Slowest relaxation of a stirred mixture of 2 species

N particles react by
2A ⇌ A + B, k = 1 forward, 2 back
A + B ⇌ 2B, k = 3 forward, 6 back
at rates k·nn′/N, or k·n(n − 1)/N for like reactants. Bound the master equation's least nonzero decay rate Δ, over all compositions, as N → ∞.

All bounds are rounded outwards (lower ones down, upper ones up). The percentage width comes from the printed bounds.

Write dp/dt = −Hp/N. Detailed balance holds at A:B = 2:1, so H is similar to a sum of positive terms hᵢⱼ, one for each pair of particles. Two particles: H = [[2,−2,0], [−2,5,−12], [0,−3,12]] on AA,AB,BB. So a pair term has norm at most 15.521.

Upper bounds. The fractions obey a′ = −a² − ab + 6b², b′ = a² + ab − 6b². Near an equilibrium, linear observables are eigenfunctions up to an error of order 1/√N, so each nonzero eigenvalue x of the linearized dynamics is at least Δ. Its matrix is minus the Jacobian. For example, by composition A:B,
2:1 has [[5,−10], [−5,10]]/3, x(x − 5) = 0, so Δ ≤ 5.

Lower bounds. H² sums products of pair terms that coincide (≥ 0), share one particle (T) or are disjoint (R ≥ 0). If T + tR ≥ κH for n particles and some fixed t, averaging over the n-subsets of N particles gives T + tR(n − 3)/(N − 3) ≥ κH(N − 2)/(n − 2). For large N the left side is at most H², so Δ ≥ κ/(n − 2). For n = 3, κ is the least generalized eigenvalue away from the zero mode. On the class of connected states on which H acts:
AAA,AAB,ABB,BBB: H = [[6,−4,0,0], [−6,12,−16,0], [0,−8,22,−36], [0,0,−6,36]], T = [[36,−44,40,0], [−66,158,−312,504], [30,−156,518,−1476], [0,42,−246,972]], 4κ³ − 179κ² + 1855κ − 4500 = 0, κ = 3.539
So Δ ≥ 3.53.
For n = 4, t = 1, κ is the least generalized eigenvalue away from the zero mode. On the class of connected states on which H acts:
AAAA,AAAB,AABB,ABBB,BBBB: H = [[12,−6,0,0,0], [−12,21,−20,0,0], [0,−15,34,−42,0], [0,0,−14,51,−72], [0,0,0,−9,72]], T + R = [[168,−156,96,0,0], [−312,594,−840,768,0], [144,−630,1596,−2916,2880], [0,192,−972,3102,−7632], [0,0,120,−954,4752]], κ = 7.510
So Δ ≥ 3.75.

Lower bounds on Δ as n grows. Knabe's version uses only the n-particle gap ε and the pair term's norm, and the other columns are κ/(n − 2):
n | largest matrix | gap ε of H ≥ | Knabe (ε − 15.521)/(n − 2) | t = 0 | t = 1 | t = 100 | seconds
3 | 4 | 7.64 | none | 3.53 | 3.53 | 3.53 | 0.01
4 | 5 | 12.19 | none | 3.54 | 3.75 | 4.929 | 0.01
5 | 6 | 16.95 | 0.476 | 3.54 | 3.92 | 4.965 | 0.01
7 | 8 | 26.77 | 2.2498 | 3.55 | 4.16 | 4.983 | 0.01
10 | 11 | 41.71 | 3.27 | 3.55 | 4.38 | 4.9905 | 0.01
15 | 16 | 66.72 | 3.93 | 3.55 | 4.58 | 4.9945 | 0.01
25 | 26 | 116.7 | 4.39 | 3.55 | 4.74 | 4.9970 | 0.02

So 4.9970 ≤ Δ ≤ 5, a width of 0.060% of the upper bound. A worst state (uncertified) at n = 25, t = 100 has mean composition 65:35%, against 67:33% for the best equilibrium above.